Four protons and five neutrons in the 0d5/2 shell with an attraction in J = 3 pairs alone: bounds on the lowest T = 1/2 level

Four protons and five neutrons occupy one j = 5/2 orbit, a finite basis of 12 states. In MeV,
H = −n₃,
where n_J counts the pairs of angular momentum J = 0, …, 5 (isospin 1 for even J, 0 for odd). The lowest level thus has as many J = 3 pairs as its quantum numbers permit. Bound E, the lowest of the nine levels with isospin T = 1/2 and any total spin I.

After allowing for any numerical error, bounds are rounded outwards (lower ones down, upper ones up). The percentage comes from the printed numbers.

⟨H⟩ depends only on the mean n_J ≥ 0, so minimizing it under any conditions that every state obeys bounds E from below. There are 9·8/2 = 36 pairs, so E ≥ 36·(−1) = −36. Written as a sum over pairs, T² fixes Y = n₀ + n₂ + n₄ at T(T + 1)/2 + 3·9·7/8 = 24. These sum rules give −12.000, at n₀ = 24 and n₃ = 12.

The square of the rank-k multipole operator (k = 1, …, 5) can't be negative. Recoupled into pairs, it is G_k = 9 + 2 Σ R_k(J) n_J ≥ 0, with R_k(J) = −6(−1)^J{5/2 5/2 J; 5/2 5/2 k} (a 6j symbol). The isovector one (k ≥ 1) is G′_k = 27 + 2 (Σ_(J even) − 3 Σ_(J odd)) R_k(J) n_J ≥ 0. The three holes form pairs too. In a channel of w = 2J + 1 (singlet) or 3(2J + 1) (triplet) states, reordering the operators counts h_J = n_J + w(1 − 2·9/12) ≥ 0 of them, so n₀ ≥ 3/2, n₁ ≥ 3/2, n₂ ≥ 15/2, n₃ ≥ 7/2, n₄ ≥ 27/2 and n₅ ≥ 11/2. The SO(5) quasi-spin Casimir gives n₀ = [(9 − v)(9 − v)/4 + t(t + 1) − 3/4]/6 at seniority v and reduced isospin t. State counting allows (v, t) = (1, 1/2) and (3, 1/2), with n₀ = 8/3 and 3/2, so n₀ ≤ 8/3.

Of these 17 inequalities the minimum violates ten. Each step imposes the violated one that raises the bound most. Only the closest runners-up are named.
1. Imposing n₅ ≥ 11/2 gives E ≥ −6.500, at n₀ = 24, n₃ = 13/2 and n₅ = 11/2. In its place, n₁ ≥ 3/2 would give −10.500, n₂ ≥ 15/2 would give no gain and n₄ ≥ 27/2 would give no gain.
2. Imposing n₁ ≥ 3/2 gives E ≥ −5.0000, at n₀ = 24, n₁ = 3/2, n₃ = 5 and n₅ = 11/2. In its place, n₂ ≥ 15/2 would give no gain, n₄ ≥ 27/2 would give no gain and G₁ (which was −35) would give no gain.
3. Imposing n₂ ≥ 15/2 gains nothing, but moves the minimum to n₀ = 33/2, n₁ = 3/2, n₂ = 15/2, n₃ = 5 and n₅ = 11/2.
4. Imposing n₄ ≥ 27/2 gains nothing, but moves the minimum to n₀ = 3, n₁ = 3/2, n₂ = 15/2, n₃ = 5, n₄ = 27/2 and n₅ = 11/2.
5. G₁ = 9 − (70 n₀ + 62 n₁ + 46 n₂ + 22 n₃ − 10 n₄ − 50 n₅)/35 is −33/35 there. Imposing G₁ ≥ 0 gains nothing, but moves the minimum to n₀ = 13/8, n₁ = 3/2, n₂ = 71/8, n₃ = 5, n₄ = 27/2 and n₅ = 11/2.
Now all 17 hold, and n₂ ≥ 15/2 is no longer tight. The linear program's multipliers give a certificate, in which no term after the first is negative in this sector. Using Σ n_J = 36,
H = −5 + h₅ + h₁ + (Y − 24) ≥ −5.
Leaving out one group at a time, the linear program falls to −6.563 without the hole pairs, and can spare seniority, the G′_k, the even-rank G_k or the odd-rank G_k.

Trial states in this sector bound E from above. The one of seniority 1, with n_J ≈ 2.67, 1.71, 7.62, 4.00, 13.71, 6.29, gives E ≤ −3.999. The best T = 1/2 vector in 12 determinants (6 ms), with n_J ≈ 1.50, 1.50, 9.00, 5.00, 13.50, 5.50, gives E ≤ −4.9999. Before rounding, the best vector is within 10⁻⁶ MeV of the linear program (<1 ms), so −5.0000 ≤ E ≤ −4.9999 MeV. The sum rules alone fell short by 700% of the 0.9999 MeV of binding below −4.0000, the mean energy of all T = 1/2 states.

For 9 nucleons, each isospin has its own value of Y, and so its own lower bound and upper bound:
T | levels | linear program | E ≤
1/2 | 9 | −5.00 | −4.99
3/2 | 3 | −3.50 | −3.49
This proves that T = 1/2 lies lowest, by at least 1.49 MeV.